A particle in a wavy disc with the harmonic 2

A hard wall follows (ρ cos t, ρ sin t), with ρ = 1 + 0.1 cos 2t. Bound the lowest eigenvalue λ of the continuum −∇² inside.

Bounds, including those on the sums u and v, are rounded outwards (lower ones down, upper ones up). Percentages come from the printed bounds.

The area is 1.005π, so Faber–Krahn gives λ ≥ 5.754. In polar coordinates, these two sums solve −∇²ψ = k²ψ exactly, for k = 2.41 and 2.43:

u = J₀(2.41r) + 0.29 J₂(2.41r) cos 2θ − 0.14 J₄(2.41r) cos 4θ + 0.45 J₆(2.41r) cos 6θ
v = J₀(2.43r) + 0.29 J₂(2.43r) cos 2θ − 0.13 J₄(2.43r) cos 4θ + 0.43 J₆(2.43r) cos 6θ

Along the part of the wall that symmetry doesn't repeat, with each term rounded to four decimals and left out if that gives zero:

t | r | u on the wall | v on the wall
0° | 1.100 | −0.1204 + 0.1348 − 0.0125 + 0.0026 = 0.0045 | −0.1304 + 0.1354 − 0.0120 + 0.0026 = −0.0044
7.5° | 1.097 | −0.1167 + 0.1299 − 0.0107 + 0.0018 = 0.0043 | −0.1267 + 0.1306 − 0.0102 + 0.0018 = −0.0045
15° | 1.087 | −0.1056 + 0.1158 − 0.0060 = 0.0042 | −0.1156 + 0.1164 − 0.0057 = −0.0049
22.5° | 1.071 | −0.0875 + 0.0936 − 0.0016 = 0.0045 | −0.0977 + 0.0942 − 0.0016 = −0.0051
30° | 1.050 | −0.0634 + 0.0653 + 0.0054 − 0.0020 = 0.0053 | −0.0736 + 0.0657 + 0.0051 − 0.0020 = −0.0048
37.5° | 1.026 | −0.0346 + 0.0332 + 0.0086 − 0.0013 = 0.0059 | −0.0448 + 0.0334 + 0.0082 − 0.0013 = −0.0045
45° | 1.000 | −0.0027 + 0.0091 = 0.0064 | −0.0130 + 0.0087 = −0.0043
52.5° | 0.974 | 0.0300 − 0.0317 + 0.0072 + 0.0009 = 0.0064 | 0.0197 − 0.0319 + 0.0069 + 0.0009 = −0.0044
60° | 0.950 | 0.0612 − 0.0597 + 0.0038 + 0.0012 = 0.0065 | 0.0510 − 0.0602 + 0.0037 + 0.0012 = −0.0043
67.5° | 0.929 | 0.0885 − 0.0826 + 0.0007 = 0.0066 | 0.0783 − 0.0833 + 0.0007 = −0.0043
75° | 0.913 | 0.1096 − 0.0993 − 0.0033 = 0.0070 | 0.0995 − 0.1002 − 0.0032 = −0.0039
82.5° | 0.903 | 0.1231 − 0.1094 − 0.0056 − 0.0006 = 0.0075 | 0.1130 − 0.1104 − 0.0053 − 0.0006 = −0.0033
90° | 0.900 | 0.1277 − 0.1128 − 0.0063 − 0.0009 = 0.0077 | 0.1176 − 0.1138 − 0.0061 − 0.0009 = −0.0032

A fine grid with a bound on the second derivative proves u ≥ 0.0042 and v ≤ −0.0031 on the whole wall. As v(0) = 1, a nodal domain of v lies inside, so λ ≤ 2.43² = 5.9049. If u were negative somewhere inside, that nodal domain would have the level 2.41², and so by Faber–Krahn an area of at least 0.9957π. For r ≤ 0.15, |Jₘ(x)| ≤ (x/2)ᵐ/m! gives u ≥ J₀(0.3615) − 0.005 > 0. The remaining area 0.9825π is too small. So u is positive, and by Barta λ ≥ 2.41² = 5.8081. Linear programs for the coefficients, which must leave a margin for the gaps in the grid, give:

highest order | lower | upper | gap/upper | time
0 | 4.77 | 7.14 | 33% | 0.2 s
2 | 5.78 | 5.95 | 2.9% | 0.3 s
4 | 5.848 | 5.880 | 0.54% | 0.3 s
8 | 5.8630 | 5.8650 | 0.034% | 0.5 s

The best lower bound, 5.8630, beats Faber–Krahn by 1.9%.